Testing seven moments of two qubits

X, Y, Z are Pauli matrices. Does any state have these means?
  (a) ⟨X₁⟩ = 0.8, ⟨X₂⟩ = −0.8, ⟨Z₂⟩ = 0, ⟨X₁X₂⟩ = −1, ⟨X₁Z₂⟩ = −0.2, ⟨Y₁Y₂⟩ = 0.6, ⟨Z₁X₂⟩ = 0
  (b) ⟨X₁⟩ = −0.6, ⟨X₂⟩ = 0, ⟨Z₂⟩ = 0.6, ⟨X₁X₂⟩ = 0, ⟨X₁Z₂⟩ = −1, ⟨Y₁Y₂⟩ = −0.8, ⟨Z₁X₂⟩ = 0.8
  (c) ⟨X₁⟩ = 0, ⟨X₂⟩ = 0, ⟨Z₂⟩ = 0.1, ⟨X₁X₂⟩ = −0.6, ⟨X₁Z₂⟩ = −0.8, ⟨Y₁Y₂⟩ = −1, ⟨Z₁X₂⟩ = 1
  (d) ⟨X₁⟩ = 1, ⟨X₂⟩ = 0.6, ⟨Z₂⟩ = 0.6, ⟨X₁X₂⟩ = 0.8, ⟨X₁Z₂⟩ = 0.6, ⟨Y₁Y₂⟩ = 0, ⟨Z₁X₂⟩ = 0

(a) For A = x₁·Z₁ + x₂·iY₁ + x₃·iY₁X₂ + x₄·Z₁Z₂ + x₅·iY₂ with real x, every state has ⟨A†A⟩ = xᵀMx ≥ 0. Here Mᵢⱼ is the real part of ⟨Oᵢ†Oⱼ⟩, for the operators O in A:
  M₁₁ = 1; M₁₂ = ⟨X₁⟩; M₁₃ = ⟨X₁X₂⟩; M₁₄ = ⟨Z₂⟩; M₁₅ = 0
  M₂₂ = 1; M₂₃ = ⟨X₂⟩; M₂₄ = ⟨X₁Z₂⟩; M₂₅ = ⟨Y₁Y₂⟩
  M₃₃ = 1; M₃₄ = 0; M₃₅ = 0
  M₄₄ = 1; M₄₅ = ⟨Z₁X₂⟩
  M₅₅ = 1
With the given numbers, M = [[1, 0.8, −1, 0, 0], [0.8, 1, −0.8, −0.2, 0.6], [−1, −0.8, 1, 0, 0], [0, −0.2, 0, 1, 0], [0, 0.6, 0, 0, 1]]. No principal 2 × 2 minor is negative. Completing squares,
  5xᵀMx = (1/5)(−x₂ + 5x₄)² + (1/5)(3x₂ + 5x₅)² + (1/3)(4x₁ + 3x₂ − 4x₃)² − (1/3)(x₁ − x₃)².

The squared forms are independent, so a negative coefficient makes xᵀMx negative for some x, and no state has these means. For example, A = 2Z₁ − 5iY₁ − 2iY₁X₂ − Z₁Z₂ + 3iY₂ demands 43 − 20⟨X₁⟩ − 8⟨X₁X₂⟩ − 4⟨Z₂⟩ + 20⟨X₂⟩ + 10⟨X₁Z₂⟩ − 30⟨Y₁Y₂⟩ − 6⟨Z₁X₂⟩ ≥ 0, but 43 − 20·0.8 − 8·(−1) + 20·(−0.8) + 10·(−0.2) − 30·0.6 = −1.

(b) With the given numbers, M = [[1, −0.6, 0, 0.6, 0], [−0.6, 1, 0, −1, −0.8], [0, 0, 1, 0, 0], [0.6, −1, 0, 1, 0.8], [0, −0.8, 0, 0.8, 1]]. Completing squares,
  5xᵀMx = 5x₃² + (1/5)(5x₁ − 3x₂ + 3x₄)² + (1/5)(4x₂ − 4x₄ − 5x₅)².

No square has a negative coefficient, which proves nothing by itself. But the means are those of 2|↑↑⟩ + |↑↓⟩ − 2|↓↑⟩ + |↓↓⟩ (with Z = 1 on ↑), of squared norm 10.

(c) With the given numbers, M = [[1, 0, −0.6, 0.1, 0], [0, 1, 0, −0.8, −1], [−0.6, 0, 1, 0, 0], [0.1, −0.8, 0, 1, 1], [0, −1, 0, 1, 1]]. Completing squares,
  10xᵀMx = (2/5)(−3x₁ + 5x₃)² + (1/160)(32x₁ + 5x₄)² + 10(−x₂ + x₄ + x₅)² − (1/160)(−64x₂ + 5x₄)² + (128/5)x₂².

No state has these means: A = iY₁ − Z₁Z₂ + 2iY₂ demands 6 − 2⟨X₁Z₂⟩ + 4⟨Y₁Y₂⟩ − 4⟨Z₁X₂⟩ ≥ 0, but 6 − 2·(−0.8) + 4·(−1) − 4 = −0.4.

(d) With the given numbers, M = [[1, 1, 0.8, 0.6, 0], [1, 1, 0.6, 0.6, 0], [0.8, 0.6, 1, 0, 0], [0.6, 0.6, 0, 1, 0], [0, 0, 0, 0, 1]]. Completing squares,
  5xᵀMx = 5x₅² + (1/5)(4x₁ + 3x₂ + 5x₃)² + (1/5)(3x₁ + 3x₂ + 5x₄)² + (1/35)(4x₁ + 7x₂)² − (16/35)x₁².

No state has these means: A = 2Z₁ − iY₁ − iY₁X₂ − Z₁Z₂ demands 7 − 4⟨X₁⟩ − 4⟨X₁X₂⟩ − 4⟨Z₂⟩ + 2⟨X₂⟩ + 2⟨X₁Z₂⟩ ≥ 0, but 7 − 4 − 4·0.8 − 4·0.6 + 2·0.6 + 2·0.6 = −0.2.